A particle in a polyiamond of 27 triangles

▲A ▼B ▲C ▼D ▲E ·· ▲F
▼G ▲H ▼I ▲J ▼K ▲L ▼M
▲N ▼O ▲P ▼Q ▲R ▼S ▲T
▼U ▲V ▼W ▲X ▼Y ▲Z ▼a

These equilateral triangles of side 1 are joined along their common edges. Bound the lowest eigenvalue λ₁ of the continuum −∇² with hard walls. Where is the particle?

Bounds are rounded outwards (lower ones down, upper ones up), and the tabulated levels μ are rounded down. Gaps come from the printed bounds.

The area is 27√3/4, so Faber–Krahn gives λ₁ ≥ 1.554. Along the three lattice directions, chord lengths ℓ are at most (4, 4, 4) in H, I, J, K, L, O, P, Q, R, S, W, X and Y; (4, 4, 3) in C, D and E; (4, 4, 2) in G, N, T, U, V, Z and a. Each chord costs at least π²/ℓ², |∇ψ|² is 2/3 of the three squared derivatives' sum, and no triangle, listed or not, has a smaller Σ1/ℓ² than the first, so λ₁ ≥ (2π²/3)(1/16 + 1/16 + 1/16) ≥ 1.233.

Crouzeix–Raviart functions are linear on each triangle and match only at edge midpoints. Their lowest level μ obeys μu = 16u − 4s, where s sums u over the other edges of an edge's two triangles. By Collatz–Wielandt, the largest s/u for any positive u on the 33 inner edges bounds μ from below:

edge | u | s | s/u ≤
AB | 11 | 13 + 25 = 38 | 3.455
AG | 13 | 11 + 35 = 46 | 3.539
BC | 25 | 11 + 27 + 51 = 89 | 3.560
CD | 27 | 25 + 51 + 19 = 95 | 3.519
CI | 51 | 25 + 27 + 59 + 72 = 183 | 3.589
DE | 19 | 27 + 39 = 66 | 3.474
EK | 39 | 19 + 68 + 52 = 139 | 3.565
FM | 9 | 31 | 3.445
GH | 35 | 13 + 59 + 54 = 126 | 3.600
HI | 59 | 51 + 35 + 54 + 72 = 212 | 3.594
HO | 54 | 35 + 59 + 37 + 62 = 193 | 3.575
IJ | 72 | 51 + 59 + 68 + 81 = 259 | 3.598
JK | 68 | 39 + 72 + 81 + 52 = 244 | 3.589
JQ | 81 | 72 + 68 + 76 + 75 = 291 | 3.593
KL | 52 | 39 + 68 + 31 + 49 = 187 | 3.597
LM | 31 | 9 + 52 + 49 = 110 | 3.549
LS | 49 | 52 + 31 + 59 + 34 = 176 | 3.592
NO | 37 | 54 + 14 + 62 = 130 | 3.514
NU | 14 | 37 + 12 = 49 | 3.500
OP | 62 | 54 + 37 + 76 + 55 = 222 | 3.581
PQ | 76 | 81 + 62 + 55 + 75 = 273 | 3.593
PW | 55 | 62 + 76 + 28 + 32 = 198 | 3.600
QR | 75 | 81 + 76 + 59 + 54 = 270 | 3.600
RS | 59 | 49 + 75 + 54 + 34 = 212 | 3.594
RY | 54 | 75 + 59 + 32 + 28 = 194 | 3.593
ST | 34 | 49 + 59 + 13 = 121 | 3.559
Ta | 13 | 34 + 12 = 46 | 3.539
UV | 12 | 14 + 28 = 42 | 3.500
VW | 28 | 55 + 12 + 32 = 99 | 3.536
WX | 32 | 55 + 28 + 32 = 115 | 3.594
XY | 32 | 54 + 32 + 28 = 114 | 3.563
YZ | 28 | 54 + 32 + 12 = 98 | 3.500
Za | 12 | 13 + 28 = 41 | 3.417

So μ ≥ 16 − 4×18/5 = 8/5, from GH, PW and QR. Liu's bound 1/λ₁ ≤ 1/μ + (0.1893h)² allows for what such functions miss on triangles of side h. With h = 1 it gives λ₁ ≥ 1.513. From above, take a continuous piecewise linear ψ with these values on the lattice with h = 1/2, where dots lie on the wall:

     ·   ·   ·   ·   ·       ·
   ·   3   6   7   5   ·   ·   ·
 ·   4   9  12  12   8   ·   1   ·
   ·   7  14  18  16  10   4   ·
     ·  12  18  20  17  10   ·
   ·   8  15  19  19  14   7   ·
 ·   4  10  14  15  13   9   4   ·
   ·   4   7   8   8   6   4   ·
     ·   ·   ·   ·   ·   ·   ·

With Σψ² = 5071 and Σψψ′ = 13472 over neighbouring pairs, λ₁ ≤ 32(15213 − 13472)/(15213 + 13472) ≤ 1.943. On finer meshes, the same two methods give:

h | edges | μ | lower | upper | gap/upper | time
1/2 | 147 | 1.771 | 1.743 | 1.932 | 9.8% | 20 ms
1/4 | 618 | 1.810 | 1.802 | 1.865 | 3.4% | 30 ms
1/8 | 2532 | 1.824 | 1.822 | 1.844 | 1.2% | 80 ms
1/16 | 10248 | 1.8295 | 1.8290 | 1.8364 | 0.40% | 1.0 s (also bounding λ₂ to λ₅)

Given λ₂ ≥ 4.16 from the last mesh, Lehmann–Goerisch with 2037 quartic functions narrows this to 1.832666 ≤ λ₁ ≤ 1.832692.

From the largest down, the probabilities in the best trial state, and in brackets those of the Crouzeix–Raviart eigenvector at h = 1 (both uncertified), are Q 14.2% (13.5%), J 12.6% (12.3%), P 10.1% (9.4%), R 9.3% (9.0%), I 8.8% (8.4%), K 5.9% (6.6%), O 5.6% (5.9%), H 5.4% (5.6%), S 4.6% (5.2%), W 3.9% (3.5%), Y 3.7% (3.4%), L 3.2% (4.5%) and the other 15 together 12.7% (12.7%).